Density-matrix bounds for NaCCH as the orbital space grows

The model geometry is linear, with these bond lengths in Å: Na–C1 2.22; C1–C2 1.23; C2–H 1.08. H(M) is the Coulomb Hamiltonian of 10 electrons in the 5 highest filled orbitals of restricted Hartree–Fock/def2-SVP and the first M − 5 of their MP2 natural virtual orbitals, with 7 inner orbitals (5 a₁, 1 b₁, 1 b₂) kept full. This finite model is defined by its integrals in double precision, and its lower bounds say nothing about the continuum.

Orbitals (C2v labels; main atomic weights):
1 (a₁): σ(C1–C2); C2 2s 41%, C1 2s 32%
2 (a₁): σ(C2–H); C2 2p 47%, H 1s 35%
3 (a₁): σ(Na–C1); C1 2p 56%, C1 2s 26%
4 (b₁), 5 (b₂): π(C1–C2); C2 2p 53%, C1 2p 46%
6 (b₁), 7 (b₂): π*(C1–C2); C1 2p 53%, C2 2p 47%
8 (a₁): σ*(Na–C, C–C, C–H); C2 2s 38%, C1 2p 21%, H 1s 14%
9 (a₁): σ*(Na–C1, C1–C2); Na 3s 28%, C1 2s 22%, Na 3p 14%, non-valence 20%
10 (a₁): σ*(C1–C2, C2–H); H 1s 32%, C2 2p 27%, non-valence 21%

E(M) is its lowest singlet eigenvalue, in millihartree (mEh) from the Hartree–Fock determinant Φ, at −237.9745 hartree. How tight are the lower bounds at M = 7, 8, 9 and 10, and does a bound for one space hold in the next?

Energy bounds are rounded outwards (lower ones down, upper ones up), and the tabulated MP2, CCSD and CCSD(T) energies towards E. The gaps and percentages that follow come from the printed numbers.

⟨H⟩ is linear in the one- and two-electron density matrices (the moments), so its minimum under conditions that every state obeys is a lower bound, here certified in interval arithmetic. The minimizing moments are called the optimum. With annihilators a, occupations n = a†a and their total N, ⟨B†B⟩ ≥ 0 for any linear combination B of monomials aa (D), a†a† (Q) or a†a (G). For aaa (T1) or a†aa (T2), the three-electron terms cancel in ⟨B†B + BB†⟩ ≥ 0. The moments are spin-invariant, and obey the sum rules ⟨X(N − 10)⟩ = ⟨XS_z⟩ = 0 for X = 1 or a†a.

The MP2 occupations of orbitals 6 to 10 are 0.054, 0.054, 0.022, 0.017, 0.014. Full CI gives the trial states Ψ, which are numerically exact.
M | determinants | totally symmetric singlet functions | distinct moments | E ≤
7 | C(7,5)² = 441 | 60 | 209 | −68.511
8 | C(8,5)² = 3,136 | 328 | 352 | −92.585
9 | C(9,5)² = 15,876 | 1,436 | 570 | −116.944
10 | C(10,5)² = 63,504 | 5,180 | 890 | −135.520

Lower bounds, each with its gap over the correlation energy −E(M) and its seconds:
M | DQ | DQG | DQG+T1 | DQG+T1+T2
7 | −234.9 (243%, 0.03) | −71.09 (3.8%, 0.06) | −70.484 (2.9%, 0.1) | −69.069 (0.81%, 0.6)
8 | −470 (408%, 0.04) | −99.79 (7.8%, 0.09) | −97.34 (5.1%, 0.2) | −93.189 (0.65%, 1.3)
9 | −831 (611%, 0.09) | −133.48 (14%, 0.2) | −124.62 (6.6%, 0.4) | −117.740 (0.68%, 3.7)
10 | −2278 (1581%, 0.3) | −162.6 (20%, 0.4) | −146.24 (7.9%, 1.1) | −136.537 (0.75%, 9.6)

At M = 7 (moments are uncertified), the DQG optimum violates T1, for example on orbitals 4, 5 [π(C1–C2)] and 6, 7 [π*(C1–C2)]. Take B₁ = a₆↑a₅↓a₅↑, B₂ = a₇↓a₅↑a₄↑ and B₃ = a₆↑a₄↓a₄↑ (braces are anticommutators).
rounded mean of | Ψ | DQG
{B₁†, B₁} = n₅↑n₅↓n₆↑ + (1−n₅↑)(1−n₅↓)(1−n₆↑) = 1 − n₅↑ − n₅↓ − n₆↑ + n₅↑n₅↓ + n₅↑n₆↑ + n₅↓n₆↑ | 0.0321 | 0.0339
{B₂†, B₂} = n₄↑n₅↑n₇↓ + (1−n₄↑)(1−n₅↑)(1−n₇↓) | 0.0087 | 0.0071
{B₃†, B₃} = n₄↑n₄↓n₆↑ + (1−n₄↑)(1−n₄↓)(1−n₆↑) | 0.0025 | 0.0009
{B₁†, B₂} = −[n₅↑ + (1−n₅↑)]a†₅↓a†₆↑a₇↓a₄↑ = −a†₅↓a†₆↑a₇↓a₄↑ | 0.0141 | 0.0157
{B₁†, B₃} = [n₆↑ + (1−n₆↑)]a†₅↑a†₅↓a₄↓a₄↑ = a†₅↑a†₅↓a₄↓a₄↑ | 0.0033 | 0.0015
{B₂†, B₃} = [n₄↑ + (1−n₄↑)]a†₅↑a†₇↓a₆↑a₄↓ = a†₅↑a†₇↓a₆↑a₄↓ | 0.0015 | 0.0018
For B = B₁ − 2B₂ + B₃, the last column gives ⟨B†B + BB†⟩ = 0.0339 + 4×0.0071 + 0.0009 − 4×0.0157 + 2×0.0015 − 4×0.0018 = −0.0038, against 0.0136 in Ψ. Alone, this 3×3 block gains next to nothing.

At M = 7, the DQG optimum violates T2, for example on orbitals 4, 5 [π(C1–C2)] and 6, 7 [π*(C1–C2)]. Take B₁ = a†₅↓a₇↑a₄↑ and B₂ = a†₇↓a₇↑a₆↑.
rounded mean of | Ψ | DQG
{B₁†, B₁} = n₄↑(1−n₅↓)n₇↑ + (1−n₄↑)n₅↓(1−n₇↑) = n₅↓ − n₄↑n₅↓ + n₄↑n₇↑ − n₅↓n₇↑ | 0.0301 | 0.0331
{B₂†, B₂} = n₆↑n₇↑(1−n₇↓) + (1−n₆↑)(1−n₇↑)n₇↓ | 0.0067 | 0.0058
{B₁†, B₂} = [n₇↑ + (1−n₇↑)]a†₄↑a†₇↓a₆↑a₅↓ = a†₄↑a†₇↓a₆↑a₅↓ | −0.0141 | −0.0157
In the last column the cross term's size exceeds the Cauchy–Schwarz limit √(0.0331×0.0058) = 0.0139. For B = B₁ + 2B₂, ⟨B†B + BB†⟩ = 0.0331 + 4×0.0058 − 4×0.0157 = −0.0065, against 0.0005 in Ψ. Alone, this 2×2 block gives E ≥ −70.95, closing 5.4% of the gap.

At M = 8, the DQG optimum violates T1, for example on orbitals 3 [σ(Na–C1)], 4 [π(C1–C2)] and 6 [π*(C1–C2)]. Take B₁ = a₆↑a₃↓a₃↑ and B₂ = a₆↑a₄↓a₄↑.
rounded mean of | Ψ | DQG
{B₁†, B₁} = n₃↑n₃↓n₆↑ + (1−n₃↑)(1−n₃↓)(1−n₆↑) = 1 − n₃↑ − n₃↓ − n₆↑ + n₃↑n₃↓ + n₃↑n₆↑ + n₃↓n₆↑ | 0.0288 | 0.0332
{B₂†, B₂} = n₄↑n₄↓n₆↑ + (1−n₄↑)(1−n₄↓)(1−n₆↑) | 0.0026 | 0.0005
{B₁†, B₂} = [n₆↑ + (1−n₆↑)]a†₃↑a†₃↓a₄↓a₄↑ = a†₃↑a†₃↓a₄↓a₄↑ | 0.0047 | 0.0057
In the last column the cross term's size exceeds the Cauchy–Schwarz limit √(0.0332×0.0005) = 0.0041. For B = B₁ − 5B₂, ⟨B†B + BB†⟩ = 0.0332 + 25×0.0005 − 10×0.0057 = −0.0113, against 0.0468 in Ψ. Alone, this 2×2 block gains next to nothing.

At M = 8, the DQG optimum violates T2, for example on orbitals 4, 5 [π(C1–C2)] and 7 [π*(C1–C2)]. Take B₁ = a†₄↓a₇↓a₅↑ and B₂ = a†₄↑a₇↑a₅↑.
rounded mean of | Ψ | DQG
{B₁†, B₁} = (1−n₄↓)n₅↑n₇↓ + n₄↓(1−n₅↑)(1−n₇↓) = n₄↓ − n₄↓n₅↑ − n₄↓n₇↓ + n₅↑n₇↓ | 0.0081 | 0.0053
{B₂†, B₂} = (1−n₄↑)n₅↑n₇↑ + n₄↑(1−n₅↑)(1−n₇↑) | 0.0025 | 0.0034
{B₁†, B₂} = −[n₅↑ + (1−n₅↑)]a†₄↑a†₇↓a₇↑a₄↓ = −a†₄↑a†₇↓a₇↑a₄↓ | −0.0028 | −0.0050
In the last column the cross term's size exceeds the Cauchy–Schwarz limit √(0.0053×0.0034) = 0.0042. For B = B₁ + B₂, ⟨B†B + BB†⟩ = 0.0053 + 0.0034 − 2×0.0050 = −0.0013, against 0.0050 in Ψ. Alone, this 2×2 block gains next to nothing.

The best bounds enclose the fall in E at each step. The last two columns name the first trial state that lies below the smaller space's lower bound.
step | at least | at most | undercuts DQG | undercuts DQ
7 → 8 | −69.069 − (−92.585) = 23.516 | −68.511 − (−93.189) = 24.678 | M = 8 | none here
8 → 9 | −93.189 − (−116.944) = 23.755 | −92.585 − (−117.740) = 25.155 | M = 9 | none here
9 → 10 | −117.740 − (−135.520) = 17.78 | −116.944 − (−136.537) = 19.593 | M = 10 | none here
So a bound does not carry over: the best one for M = 7, 8 or 9 is provably false in the next space.

Floating-point approximations, and the side of E(M) on which the bounds put them:
M | MP2 | CCSD | CCSD(T)
7 | −56.6 above | −67.49 above | −67.91 above
8 | −83.5 above | −91.14 above | −91.70 above
9 | −106.8 above | −115.12 above | −115.81 above
10 | −123.6 above | −133.4 above | −134.28 above
With all 36 virtual orbitals, MP2 gives −257.5.